Barta's bound for the Heisenberg model on a 16-site fragment of the honeycomb lattice

For 16 spins 1/2, H = Σ Sᵢ·Sⱼ over 18 bonds: 1–2, 1–3, 2–4, 3–5, 4–6, 5–6, 5–8, 6–9, 7–8, 8–11, 9–10, 9–12, 11–12, 11–13, 12–14, 13–15, 14–16, 15–16. Bound the lowest energy E with total Sᶻ = 0, and the step from E to the lowest energy with Sᶻ = 1.

Bounds are rounded outwards (lower ones down, upper ones up) unless marked “about”. Errors and the step's range come from the printed bounds.

Rotating the sublattice {1,4,5,7,9,11,14,15} by π about z (Marshall) makes every exchange element −1/2, so E ≥ min Hψ/ψ for any ψ > 0 on the 12,870 configurations with 8 spins down. By Lieb–Mattis the ground state has spin (8 − 8)/2 = 0, so E is its energy. If a counts antiparallel bonds, ψ = 1 has Hψ/ψ = 4.5 − a. As a is at most 18 and averages 18×2×8×8/(16×15) = 48/5, −13.5 ≤ E ≤ −5.100.

Take ψ = tᵃ with t = 1.37. Exchanging an antiparallel bond's spins adds −½t^(the change in a) to the diagonal energy. The worst configuration at each a:
a | configurations | down spins of the worst | Hψ/ψ
18 | 2 | {1,4,5,7,9,11,14,15} | −4.5 − ½(8t⁻² + 4t⁻³ + 6t⁻⁴) ≥ −8.261
16 | 30 | {2,3,6,7,9,11,14,15} | −3.5 − ½(3 + 2t⁻¹ + 8t⁻² + 2t⁻³ + t⁻⁴) ≥ −8.392
15 | 56 | {1,4,5,7,9,11,12,15} | −3 − ½(t³ + 2 + t⁻¹ + 7t⁻² + 2t⁻³ + 2t⁻⁴) ≥ −8.189
14 | 270 | {1,4,5,8,10,11,14,15} | −2.5 − ½(2t² + 2 + 4t⁻¹ + 6t⁻²) ≥ −8.436
13 | 648 | {2,3,6,7,9,11,12,15} | −2 − ½(t³ + t² + 4 + 3t⁻¹ + 4t⁻²) ≥ −8.385
12 | 1344 | {2,3,5,8,10,11,14,15} | −1.5 − ½(t⁴ + 2t² + 3 + 2t⁻¹ + 4t⁻²) ≥ −8.434
11 | 1944 | {1,4,6,7,9,11,12,15} | −1 − ½(t⁴ + t³ + t² + 5 + t⁻¹ + 2t⁻²) ≥ −8.384
10 | 2334 | {1,4,6,7,9,12,14,15} | −0.5 − ½(2t⁴ + 2t² + 4 + 2t⁻²) ≥ −8.433
9 | 2360 | {1,3,4,7,11,12,13,14} | −½(t⁴ + t³ + 3t² + t + 2 + t⁻²) ≥ −7.814
8 | 1864 | {1,4,6,7,9,10,13,15} | 0.5 − ½(2t⁴ + t³ + 2t² + 2 + t⁻²) ≥ −7.452
7 | 1184 | {1,3,7,9…13} | 1 − ½(t⁴ + 2t³ + 3t² + 1) ≥ −6.649
6 | 582 | {1,2,7…12} | 1.5 − ½(2t⁴ + 2t³ + 2t²) ≥ −6.472
5 | 208 | {2,4…8,11,13} | 2 − ½(2t⁴ + t³ + 2t²) ≥ −4.686
4 | 40 | {1,3,5…10} | 2.5 − ½(2t⁴ + t³ + t²) ≥ −3.247
2 | 4 | {1…8} | 3.5 − ½(2t⁴) ≥ −0.023
So E ≥ −8.436. Raising t worsens the row a = 12, and lowering it a = 14. Numerically, those values of a hold 14% and 24% of the true state's weight.

For comparison, H is the sum of the stars of 1, 2 and 3 bonds around {1,4,5,7,9,11,14,15}, with the minima −(1 + 2)/4, −(2 + 2)/4 and −(3 + 2)/4, so E ≥ −0.75 − 4×1 − 3×1.25 = −8.5.

The eigenvector certifies −7.55406 ≤ E ≤ −7.55405. Barta's and Rayleigh's bounds, each optimized, with parameters counted after symmetry and errors relative to that upper end:
  tᵃ (1 parameter): −8.435 (12%) and −7.119 (5.8%)
  a factor per bond (6 parameters): −8.103 (7.3%) and −7.267 (3.8%)
  + pairs at distance 2 (13 parameters, 0.2 s): −7.965 (5.4%) and −7.373 (2.4%)
  + all pairs (32 parameters, 0.5 s): −7.773 (2.9%) and −7.521 (0.44%)
Rayleigh's best t is about 1.596, and at its unrounded value Barta's bound is about −11.9.

With 7 spins down, such functions give [−7.468, −7.144]. So by them alone the singlet–triplet gap lies between −7.468 + 7.521 = 0.053 and −7.144 + 7.773 = 0.629. That sector's eigenvector certifies [−7.16955, −7.16954], and the two eigenvectors narrow the difference to [0.3845, 0.38452].